Casimir inequalities for the spin-½ Heisenberg J₁–J₄ chain

Each site n ∈ ℤ has a spin Sₙ of length ½ (ħ = 1), and

H = Σₙ [2 Sₙ·Sₙ₊₁ + 3 Sₙ·Sₙ₊₄].

Bound the ground-state energy per site, e, in exact rationals by adding angular momenta.

Bounds and percentage ranges are rounded outwards (lower ends down, upper ends up), but a fraction's decimal after ≈ is rounded to the nearest. The gap and percentages come from the printed bounds.

Averaged over n, let x = ⟨Sₙ·Sₙ₊₁⟩ and y = ⟨Sₙ·Sₙ₊₄⟩, so that e = 2x + 3y. A block here is two groups of spins, with one coupling inside each and one between them. The pairs in a group of total length A add up to [A(A + 1) − Σs(s + 1)]/2, and groups of lengths A ≥ B have a scalar product in [−B(A + 1), AB]. A block's lowest level is a linear inequality on the means, and a linear program combines these.

Single bonds give x ≥ −3/4 and y ≥ −3/4, so e ≥ −3/2 − 9/4 = −15/4 = −3.75.

Blocks of three spins:
- S₁·(S₂ + S₅) ≥ −½×(1 + 1), so x + y ≥ −1 (the last optimum had −3/2).
- S₅·(S₁ + S₉) ≥ −½×(1 + 1), so y ≥ −1/2 (was −3/4).
Then e = 2(x + y) + y ≥ −2 − 1/2 = −5/2 = −2.5. An optimal point is x = −1/2, y = −1/2.

Blocks of four spins:
- S₂·(S₁ + S₃ + S₆) ≥ −½×(3/2 + 1), so 2x + y ≥ −5/4 (was −3/2).
- S₅·(S₁ + S₄ + S₉) ≥ −½×(3/2 + 1), so x + 2y ≥ −5/4 (was −3/2).
Then e = (1/3)(2x + y) + (4/3)(x + 2y) ≥ −5/12 − 5/3 = −25/12 ≈ −2.0833. An optimal point is x = −5/12, y = −5/12.

Blocks of five spins:
- S₅·(S₁ + S₄ + S₆ + S₉) ≥ −½×(2 + 1), so x + y ≥ −3/4 (was −5/6).
Then e = (x + y) + (x + 2y) ≥ −3/4 − 5/4 = −2. An optimal point is x = −1/4, y = −1/2. Such blocks of six gain nothing in x and y alone.

Bring in the uncoupled p = ⟨Sₙ·Sₙ₊₂⟩, q = ⟨Sₙ·Sₙ₊₃⟩, r = ⟨Sₙ·Sₙ₊₅⟩ and t = ⟨Sₙ·Sₙ₊₈⟩, which must cancel in the end:
- With S₁ + S₄ + S₆ + S₉ of length 0, 1 or 2, 4 S₅·(S₁ + S₄ + S₆ + S₉) + S₁·S₄ + S₁·S₆ + S₁·S₉ + S₄·S₆ + S₄·S₉ + S₆·S₉ is at least 0 − 3/2 = −3/2, −4 − 1/2 = −9/2 or −6 + 3/2 = −9/2, so 8x + 8y + p + 2q + 2r + t ≥ −9/2.
- With S₁ + S₅ of length 0 or 1, −2 S₃·(S₁ + S₅) + S₁·S₅ is at least 0 − 3/4 = −3/4 or −1 + 1/4 = −3/4, so y − 4p ≥ −3/4.
- With S₁ + S₃ of length 0 or 1, −2 S₆·(S₁ + S₃) + S₁·S₃ is at least 0 − 3/4 = −3/4 or −1 + 1/4 = −3/4, so p − 2q − 2r ≥ −3/4.
- S₁·S₉ ≤ ½×½, so t ≤ 1/4.
Then e = (1/4)(8x + 8y + p + 2q + 2r + t) + (7/8)y + (1/8)(y − 4p) + (1/4)(p − 2q − 2r) − (1/4)t ≥ −9/8 − 7/16 − 3/32 − 3/16 − 1/16 = −61/32 ≈ −1.9063. An optimal point is x = −13/64, y = −1/2, p = 1/16, q = 53/256, r = 51/256, t = 1/4.

All two-group blocks of up to six among nine consecutive spins, with 8 unknowns, give e ≥ −1.8969 from 7 inequalities, a separate certificate that is not printed. The uncoupled p, q, r and t were picked with hindsight, by trying subsets of the means in this program's certificate.

From above, take products of blocks in which two groups at full length are coupled to their least total spin. The projection theorem gives the moments, and a bond between blocks has their product. Periods of 1, 2, 3, 4 and 6 sites were searched.
- Single spins, repeated every three sites: point S₁, S₃ up and S₂ down. Then x = (−2×1/4 + 1/4)/3 = −1/12 and y = (−2×1/4 + 1/4)/3 = −1/12, so e ≤ −5/12 ≈ −0.4167.
- Pairs, repeated every six sites: couple S₁ with S₅ to a singlet, so that ⟨S₁·S₅⟩ = −3/4; likewise S₂ with S₆; likewise S₃ with S₄. Then x = (5×0 − 3/4)/6 = −1/8 and y = (−2×3/4 + 4×0)/6 = −1/4, so e ≤ −1.
- Up to four spins, repeated every six sites: couple S₁ + S₆ (spin 1) with S₂ + S₅ (spin 1) to a singlet, so that, for example, ⟨S₁·S₂⟩ = −1/2; couple S₃ with S₄ to a singlet, so that ⟨S₃·S₄⟩ = −3/4. Then x = (−2×1/2 + 3×0 − 3/4)/6 = −7/24 and y = (−2×1/2 + 4×0)/6 = −1/6, so e ≤ −13/12 ≈ −1.0833.

Numerically, weighted clusters of 13 spins certify e ≥ −1.753 (2 s), and a matrix-product state of bond dimension 32 certifies e ≤ −1.586 (1 s). The gap between the rational bounds −1.8969 (from all two-group blocks) and −13/12 is 0.814, about 51% of |e| ≈ 1.586. By the numerical bounds, the rational lower bound's own error is 17 to 39% of that gap.

The matrix-product state has x = −0.227, y = −0.378, p = 0.010, q = 0.136, r = 0.149 and t = 0.162 (uncertified). Its excess over −61/32, which includes its own error, is the sum of each inequality's slack times its multiplier:

inequality | slack | multiplier | product
8x + 8y + p + 2q + 2r + t ≥ −9/2 | 0.402 | 1/4 | 0.101
y ≥ −1/2 | 0.122 | 7/8 | 0.107
y − 4p ≥ −3/4 | 0.332 | 1/8 | 0.042
p − 2q − 2r ≥ −3/4 | 0.190 | 1/4 | 0.048
t ≤ 1/4 | 0.088 | 1/4 | 0.022

These products, from the rounded means, add up to 0.320.

With coupling J on the y bonds, e = 2x + Jy. Keep to coupled pairs. Other blocks then matter too:
- S₂·(S₁ + S₃) ≥ −½×(1 + 1), so x ≥ −1/2.

J | optimal x, y | e ≥
0 to 2 | −1/2, −1/4 | −1 − (1/4)J
2 to 8 | −1/4, −1/2 | −1/2 − (1/2)J